Delsarte–Yudin bounds for 7 pure states on ℂP³ with the Yukawa repulsion exp(−1.5r)/r

N = 7 pure states of a system with 4 levels act as classical particles. Unit vectors x and y have the distance r = √(1 − |⟨x,y⟩|²). The energy E sums exp(−1.5r)/r over all 21 pairs, and E₀ is its minimum.

Bounds are rounded outwards (lower ones down, upper ones up). Gaps come from the printed bounds.

Write exp(−1.5r)/r as f(t), with t = |⟨x,y⟩|². The zonal polynomials of ℂP³ are P₁ = (4t − 1)/3, P₂ = (15t² − 10t + 1)/6, P₃ = (56t³ − 63t² + 18t − 1)/10, P₄ = (210t⁴ − 336t³ + 168t² − 28t + 1)/15, … By the addition theorem, each structure factor S_k = 1 + (2/7) Σ_pairs P_k(t) is a sum of squares. For h = Σ c_k P_k,
E = 24.5 c₀ − 3.5 h(1) + Σ_pairs (f − h) + 3.5 Σ_(k≥1) c_k S_k,
so E₀ ≥ 24.5 c₀ − 3.5 h(1) if h ≤ f and c₁, c₂, … ≥ 0.

Where should h touch f? The uniform moments are ⟨t^j⟩ = 1/4, 1/10, … If S₁ to S_m vanished, a particle's 6 partners would have Σ t^j = 7⟨t^j⟩ − 1 = 3/4, −3/10, … up to j = m. Rule m, the Gauss or Radau quadrature for these sums, puts w partners at each root t of a polynomial. As f's derivatives are nonnegative, its Hermite interpolant there is an h ≤ f. Each has c_k ≥ 0, and proves E₀ ≥ 3.5 Σ w f. The last column is the rule's own 1 + Σ w P_(m+1)(t), which no real configuration can make negative. All entries are calculated from the unrounded t and w.
m | polynomial | t (w) | f(t) | lower bound | S_(m+1)
1 | 8t − 1 | 1/8 (6) | 0.2628 | 5.51883404 | 0.98
At m = 2, the rule has a root outside (0, 1). Rule 1 has S₃ = 1.2, S₄ = 0.81, S₅ = 1.1, S₆ = 0.99, S₇ = 0.96, and nothing negative up to k = 12, so by duality those degrees add nothing.

The best of 1000 numerical descents has, numerically, the same distances around every particle. Its pairs lie at t = 1/8 (×21), where f = 0.2628. Its verified energy gives 5.51883404 ≤ E₀ ≤ 5.51883405. Random positions average 7.397, so the correlation energy (the amount that the upper bound saves) is 1.878. Relative to the correlation energy, the gap is under 10⁻⁵% at degree 1.

This configuration is thus optimal to the accuracy shown. Numerically it has S₁ = 0, S₂ = 0.984, S₃ = 1.23.